Free energy of a spin-1 Heisenberg cluster of five sites

Quantum spins a, b, c, d, e of size 1 have H = ΣJ S·S′ = a·b + b·c + b·d + b·e − (a·e + c·d + d·e). With ħ and Boltzmann's constant 1, bound F = −T ln Z at T = 2.

Bounds are rounded outwards (lower ones down, upper ones up), and the gaps between them come from the printed numbers.

There are 3⁵ = 243 states. With X = S(S + 1) = 2, the means mₙ of Hⁿ over them are m₁ = 0, m₂ = ΣJ²XX′/3 = (4×2² + 3×2²)/3 = 28/3 and, with three triangles, abe, bcd and bde, m₃ = (2/3)ΣΠ(JX) − ΣJ³XX′/6 = (2/3)(−3×8) − 4/6 = −50/3. Exact integer traces give the next ones as 2264/9, −9910/9, 292544/27, −5511310/81.

Adding angular momenta, b·(a + c + d + e) ≥ −5, −e·(a + d) ≥ −2 and −c·d ≥ −1, so H ≥ −8. Likewise b·(a + c + d + e) ≤ 4, −e·(a + d) ≤ 3 and −c·d ≤ 2, so H ≤ 9.

Z/243 is the mean over the spectrum of φ(x) = exp(−(1/2)x), whose derivatives alternate in sign. A Gauss, Radau or Lobatto rule replaces the spectrum by a few weighted nodes with the same first K moments. It fixes none, one or both of those two ends as nodes, and the others are the roots of an orthogonal polynomial. By Hermite's remainder it overestimates Z if it has a node at −8, and otherwise underestimates it.
K = 2: Radau gives (7/55) φ(−8) + (48/55) φ(7/6) ≈ 6.949 + 0.487, so F ≥ −14.999.
   Radau gives (243/271) φ(−28/27) + (28/271) φ(9) ≈ 1.506 + 0.001, so F ≤ −11.806.
K = 3: Lobatto gives 0.091346 φ(−8) + 0.8674 φ(39/94) + 0.04121 φ(9) ≈ 4.987 + 0.705 + 0.0005, so F ≥ −14.465.
   Gauss, from the roots of 42x² + 75x − 392, gives 0.3597 φ(−4.076) + 0.6403 φ(2.290) ≈ 2.761 + 0.204, so F ≤ −13.159.
K = 4: Radau, from the roots of 2544x² − 2730x − 15259, gives 0.05009 φ(−8) + 0.49669 φ(−1.9706) + 0.4532 φ(3.044) ≈ 2.735 + 1.330 + 0.099, so F ≥ −13.840.
   Radau, from the roots of 2211x² + 7221x − 17242, gives 0.2647 φ(−4.868) + 0.7203 φ(1.602) + 0.01496 φ(9) ≈ 3.019 + 0.323 + 0.0002, so F ≤ −13.399.
K = 5: Lobatto, from the roots of 99741x² + 3771x − 644222, gives 0.04335 φ(−8) + 0.41323 φ(−2.5604) + 0.5382 φ(2.523) + 0.005249 φ(9) ≈ 2.367 + 1.487 + 0.152 + 6×10⁻⁵, so F ≥ −13.762.
   Gauss, from the roots of x³ + 3.685x² − 20.37x − 17.73, gives 0.1171 φ(−6.426) + 0.5477 φ(−0.7830) + 0.3352 φ(3.524) ≈ 2.910 + 0.810 + 0.058, so F ≤ −13.644.
K = 6: Radau, from the roots of x³ − 0.77651x² − 15.583x + 9.0325, gives 0.03477 φ(−8) + 0.2295 φ(−3.863) + 0.5232 φ(0.5754) + 0.2125 φ(4.064) ≈ 1.8984 + 1.5835 + 0.3924 + 0.0279, so F ≥ −13.710.
   Radau, from the roots of x³ + 5.22081x² − 15.3566x − 29.7038, gives 0.09068 φ(−6.832) + 0.483147 φ(−1.42967) + 0.4238 φ(3.041) + 0.002395 φ(9) ≈ 2.761 + 0.987 + 0.093 + 3×10⁻⁵, so F ≤ −13.677.

Twenty traces took 0.03 s. Gaps are relative to −T ln 243 − F, which is 2.72 at the last row's midpoint.
K | F ≥ | F ≤ | gap
6 | −13.710 | −13.677 | 1.2%
7 | −13.7051 | −13.7001 | 0.18%
8 | −13.7028 | −13.7017 | 0.040%
9 | −13.70262 | −13.70246 | 0.0059%
10 | −13.702538 | −13.702512 | 0.00096%
11 | −13.7025341 | −13.7025316 | 9.2×10⁻⁵%
For the lower bound at K = 6, the bond-by-bond floor −11 gives −13.752.

The susceptibility has χT = tr M²e^(−H/T)/Z, with M = ΣSᶻ. The same rules bound that trace, on the spectrum weighted by M², and it is divided by the opposite bound on Z. The mean of M² over all states is ΣX/3 = 10/3, that of M²H is (2/9)ΣJXX′ = 8/9, and higher powers of H give 820/27, −500/9, 68084/81, −970604/243. With K = 12:
T | F ≥ | F ≤ | χT ≥ | χT ≤
8 | −44.570 | −44.569 | 3.225 | 3.226
4 | −23.289 | −23.288 | 3.159 | 3.160
2 | −13.703 | −13.702 | 3.251 | 3.252
1 | −10.182 | −10.181 | 3.657 | 3.658
1/2 | −8.990 | −8.985 | 3.91 | 3.98